Exactly solvable pieces for the spin-1/2 Heisenberg model on the kagome lattice with centred triangles, J = (1, 1)

Spins 1/2 sit on the infinite kagome lattice with centred triangles. Its 2D cell has five sites (A1 to A3, B1, B2), and A2(0,1) is A2 shifted by (0,1) cells. Each cell's twelve bonds form two symmetry classes:
class 1, J₁ = 1: A1–A2, A1–A2(0,1), A1–A3, A1–A3(−1,1), A2–A3, A2–A3(−1,0) (making a connected net)
class 2, J₂ = 1: A1–B1, A1–B2(0,1), A2–B1, A2–B2, A3–B1, A3–B2(1,0) (spokes, making a connected net)
H = Σ J Sᵢ·Sⱼ counts each bond once, with ħ = 1. Bound the ground-state energy per site, e.

Decimal bounds are rounded outwards (lower ones down, upper ones up). Gaps and percentages come from the printed numbers.

Let cₖ be the mean of ⟨S·S⟩ over class k. The classes have 6/5 and 6/5 bonds per site, so e = (6/5)c₁ + (6/5)c₂. An operator inequality on a small piece, averaged over its symmetry copies, constrains c₁ and c₂ in any state. Minimizing e under such constraints gives a lower bound. A piece's sites are numbered as listed, and a sum of spins shares its letter with its quantum number.

Single bonds allow −3/4 ≤ c₁, c₂ ≤ 1/4, so e ≥ −9/5, with the optimum c = (−3/4, −3/4).

Stars.
(a) On the three-arm star {B1, A1, A2, A3}, K = S₂+S₃+S₄ and T = S₁+K give S₁·K = (1/2)T(T+1) − (1/2)K(K+1) − 3/8, with minimum −5/4 at (K, T) = (3/2, 1) (next −3/4 at (1/2, 0), then 1/4 at (1/2, 1)). Its three bonds of class 2 give 3c₂ ≥ −5/4, which the last optimum's −9/4 violates.
(b) On the six-arm star {A1, A2, A3, B1, A2(0,1), B2(0,1), A3(−1,1)}, K = S₂+…+S₇ and T = S₁+K give S₁·K = (1/2)T(T+1) − (1/2)K(K+1) − 3/8, with minimum −2 at (K, T) = (3, 5/2) (next −3/2 at (2, 3/2), then −1 at (1, 1/2)). Its bonds 1–2, 1–3, 1–5, 1–7 (class 1) and 1–4, 1–6 (class 2) give 4c₁ + 2c₂ ≥ −2, which the last optimum's −9/2 violates.
By (a) and (b), e = (1/5)(3c₂) + (3/10)(4c₁ + 2c₂) ≥ −1/4 − 3/5 = −17/20, now at c = (−7/24, −5/12).

Simplices.
(c) On the triangle {A1, A2, A3}, T = S₁+S₂+S₃ gives S₁·S₂ + S₁·S₃ + S₂·S₃ = (1/2)T(T+1) − 9/8, with minimum −3/4 at T = 1/2 (next 3/4 at 3/2). Its three bonds of class 1 give 3c₁ ≥ −3/4, which the last optimum's −7/8 violates.
(d) The triangle {A1, A3, B1} has the levels of (c). Its bonds 1–2 (class 1) and 1–3, 2–3 (class 2) give c₁ + 2c₂ ≥ −3/4, which the last optimum's −9/8 violates.
By (c) and (d), e = (1/5)(3c₁) + (3/5)(c₁ + 2c₂) ≥ −3/20 − 9/20 = −3/5, now at c = (−1/4, −1/4).

Complete multipartite pieces gain nothing, as c = (−1/4, −1/4) still satisfies the one inequality kept for these pieces: 2c₁ + 2c₂ ≥ −2, from equal weights on the square {A1, A2, A3, B1} (opposite corners first).

Pieces with weighted inner bonds.
(e) On the tetrahedron {B1, A1, A2, A3}, K = S₂+S₃+S₄ and T = S₁+K give 3S₁·K + S₂·S₃ + S₂·S₄ + S₃·S₄ = (3/2)T(T+1) − K(K+1) − 9/4, with minimum −3 at (K, T) = (1/2, 0) and (3/2, 1) (next 0 at (1/2, 1), then 3 at (3/2, 2)). Its bonds 2–3, 2–4, 3–4 (class 1) and 1–2, 1–3, 1–4 (class 2), counted with their weights, give 3c₁ + 9c₂ ≥ −3, which the last optimum's −3 just meets.
(f) On the 7-site piece {A1, A2, A3, B1, A2(0,1), B2(0,1), A3(−1,1)}, K = S₂+S₃+S₄, L = S₅+S₆+S₇, M = K+L and T = S₁+M give 3S₁·M + S₅·S₆ + S₅·S₇ + S₆·S₇ + S₂·S₃ + S₂·S₄ + S₃·S₄ = (3/2)T(T+1) − (3/2)M(M+1) + (1/2)L(L+1) + (1/2)K(K+1) − 27/8, with minimum −9/2 at (K, L, M, T) = (1/2, 1/2, 1, 1/2), (1/2, 3/2, 2, 3/2) and (3/2, 3/2, 3, 5/2) (next −3 at (1/2, 3/2, 1, 1/2) and (3/2, 3/2, 2, 3/2)), up to swapping like groups of sites. Its six class-1 and six class-2 bonds, counted with their weights, give 14c₁ + 10c₂ ≥ −9/2, which the last optimum's −6 violates.
By (e) and (f), e = (1/20)(3c₁ + 9c₂) + (3/40)(14c₁ + 10c₂) ≥ −3/20 − 27/80 = −39/80, now at c = (−7/64, −19/64).

Trial states give upper bounds.
Put A3, B1 and B2 down and A1 and A2 up in every cell. Then 4 of 6 and 4 of 6 bonds are antiparallel, so c = (−1/12, −1/12) and e ≤ −1/5 = −0.2.
On each antiparallel bond, with i up and j down, now apply exp(−2iθ SˣᵢSʸⱼ), and write s = sin θ, u = cos θ. These gates commute, and a partner of spin S shortens a site's mean spin by u^(2S). Summing 2S over a site's partners gives m = 4 (A1, A2, A3) and 2 (B1, B2). With g = uᵐ⁻¹, a gated bond's ⟨S·S⟩ is multiplied by gᵢgⱼ + s(gᵢ + gⱼ), and any other's by u^(2S) for each partner that its ends don't share:
  c₁ = (1/12)u⁴ − (1/6)u⁶ − (1/3)su³
  c₂ = (1/12)u² − (1/6)u⁴ − (1/6)su − (1/6)su³
At s = 0.38, c ≈ (−0.1436, −0.1594) and e ≤ −0.3636.
Or isolate the bonds {A1, B2(0,1)}, {A2, B2}, {A3, B1}, {A1(0,1), A2(0,1)} and {A3(0,1), B1(0,1)}, repeated by (1,0) and (1,−2). Rotation-averaged ground states make all other bonds vanish. So e ≤ (−5 × 3/4)/10 = −3/8 = −0.375.

Each row keeps the pieces above it, except in the last column. Gaps run from the exact fractions above to the −3/8 of the product of pieces, relative to its magnitude.
pieces added | inequalities kept for these pieces (the strongest for each left side) | e ≥ | gap | e ≥ from these and single bonds
single bonds | 4 | −1.8000 | 380% | −1.8000
stars | 6 | −0.8500 | 127% | −0.8500
simplices | 3 | −0.6000 | 60% | −0.6000
complete multipartite pieces | 1 | −0.6000 | 60% | −1.2000
pieces with weighted inner bonds | 35 | −0.4875 | 30% | −0.4875
The last column also rests on:
  for complete multipartite pieces, e = (3/5)(2c₁ + 2c₂) ≥ −6/5
Of the inequalities kept in all rows together, 38 aren't printed above, as no bound in the table needs them.

So −0.4875 ≤ e ≤ −0.3750. The product of pieces, with c = (−1/16, −1/4), leaves slack 9/16 in (e) and 9/8 in (f). Multiplied by 1/20 and 3/40, that is 25% and 75% of the gap of 9/80. With e ≤ −3/8, single bonds and the lettered inequalities force −0.250 ≤ c₁ ≤ 0.032; −0.344 ≤ c₂ ≤ −0.062.

Varying J₂ alone needs no new inequality. The bound is then a broken line:
J₂ | optimal c | e ≥
0 to 5/7 | (−1/4, −1/10) | −3/10 − (3/25)J₂
5/7 to 2 | (−7/64, −19/64) | −21/160 − (57/160)J₂